Classical spins with Kitaev terms on the lattice of corner-sharing octahedra, with J₁ and K₁

The infinite lattice of corner-sharing octahedra consists of the integer points (x, y, z) with exactly one odd coordinate, with metric R² = x² + y² + z². Each site has a classical unit vector S in three dimensions, and each pair of class 1 has the energy J₁ S·S′ + K₁ S_γS′_γ. For the separation (x, y, z) from S to S′, n is the shortest integer vector along it, and γ is the axis on which n vanishes.

class | R² | example | pairs per site
1 | 2 | (1,0,0) to (0,1,0) | 4

Bound the ground-state energy per site, E₀, for (J₁, K₁) = (−1, 5), (−3, 4), (1, 1) and (−1, 3).

Decimal bounds are rounded outwards (lower ones down, upper ones up). Gaps come from the printed bounds.

The Luttinger–Tisza method relaxes |S| = 1 on every site to ⟨|S|²⟩ = 1 on average. The energy is then a quadratic form in Fourier modes, so E₀ ≥ min λ(k), where λ is the lowest eigenvalue of Λ = ½ Σ M e^(ik·r), summed over the separations r from one sublattice to another, with M the matrix of a bond S·MS′. Here k·r = ux + vy + wz, and the sublattices are those of (0,0,1), (0,1,0) and (1,0,0). The nonzero upper entries are
Λ(1x,2x) = 2J₁ cos v cos w + 2K₁ cos v cos w
Λ(1x,3x) = Λ(1z,3z) = 2J₁ cos u cos w
Λ(1y,2y) = Λ(1z,2z) = 2J₁ cos v cos w
Λ(1y,3y) = 2J₁ cos u cos w + 2K₁ cos u cos w
Λ(2x,3x) = Λ(2y,3y) = 2J₁ cos u cos v
Λ(2z,3z) = 2J₁ cos u cos v + 2K₁ cos u cos v

Symmetric points of the zone, with some exact eigenvalues, are:
k₁ = (0°, 0°, 0°): −2J₁ − 2K₁ (×3), and six more
k₂ = (90°, 0°, 0°): −2J₁ − 2K₁, −2J₁ (×2), 0 (×3), 2J₁ (×2), 2J₁ + 2K₁
k₃ = (90°, 90°, 0°): 0 (×9)
k₄ = (90°, 90°, 90°): 0 (×9)

For (−1, 5), the largest singular value of M is 4 in class 1, so term by term E₀ ≥ −4·4 = −16.
In floating point, λ = −8, −8, 0, 0 at the symmetric points. The least found is −8, at k₁ and k₂. A grid of N steps along each reciprocal period misses at most B(2π/N)²/8, where B sums bounds on Λ's second derivatives in those phases. With B = 15/2, the grids N = 8, 64, 1024 (refined only where needed, in interval arithmetic) each have the least λ = −8, and so prove E₀ ≥ −8.58, −8.0091, −8.0001, in 20 s.
Coplanar spins with periods (2,0,0), (0,2,0), (0,0,2), pointing along [0,1,1] at (1,0,0); [−1,0,−1] at (0,1,0); [1,−1,0] at (0,0,1), have energies per site, coupling by coupling, of (2, −10) and E = −8. So −8.0001 ≤ E₀ ≤ −8. Relative to the size of the upper bound, the gaps were 100% (terms) and 0.0013% (Luttinger–Tisza, all from the grid and rounding).

For (−3, 4), the largest singular value of M is 3 in class 1, so term by term E₀ ≥ −4·3 = −12.
Here λ = −7.5440, −6, 0, 0 at the symmetric points. The least found is −7.5440, at k₁. With B = 9, the grids N = 8, 64, 8192 each have the least λ = −7.5440, and so prove E₀ ≥ −8.24, −7.555, −7.5441, in 0.8 s.
Noncoplanar spins with periods (2,0,0), (0,2,0), (0,0,2), pointing along [−299,−188,−188] at (1,0,0); [−188,−299,−188] at (0,1,0); [−188,−188,−299] at (0,0,1), have energies (−11.0764, 3.5324) and E ≤ −7.5440. So −7.5441 ≤ E₀ ≤ −7.5440. The gaps were 59% (terms) and 0.0013% (Luttinger–Tisza, all from the grid and rounding).

For (1, 1), the largest singular value of M is 2 in class 1, so term by term E₀ ≥ −4·2 = −8.
Here λ = −4, −4, 0, 0 at the symmetric points. The least found is −4, at k₁ and k₂. With B = 9/2, the grids N = 8, 64, 256 each have the least λ = −4, and so prove E₀ ≥ −4.35, −4.0055, −4.0004, in 10 s.
Coplanar spins with periods (2,0,0), (0,2,0), (0,0,2), pointing along [0,−1,1] at (1,0,0); [1,0,−1] at (0,1,0); [−1,1,0] at (0,0,1), have energies (−2, −2) and E = −4. So −4.0004 ≤ E₀ ≤ −4. The gaps were 100% (terms) and 0.010% (Luttinger–Tisza, all from the grid and rounding).

For (−1, 3), the largest singular value of M is 2 in class 1, so term by term E₀ ≥ −4·2 = −8.
Here λ = −4, −4, 0, 0 at the symmetric points. The least found is −4, at k₁ and k₂. With B = 9/2, the grids N = 8, 64, 256 each have the least λ = −4, and so prove E₀ ≥ −4.35, −4.0055, −4.0004, in 10 s.
Coplanar spins with periods (2,0,0), (0,2,0), (0,0,2), pointing along [0,1,−1] at (1,0,0); [−1,0,1] at (0,1,0); [1,−1,0] at (0,0,1), have energies (2, −6) and E = −4. So −4.0004 ≤ E₀ ≤ −4. The gaps were 100% (terms) and 0.010% (Luttinger–Tisza, all from the grid and rounding).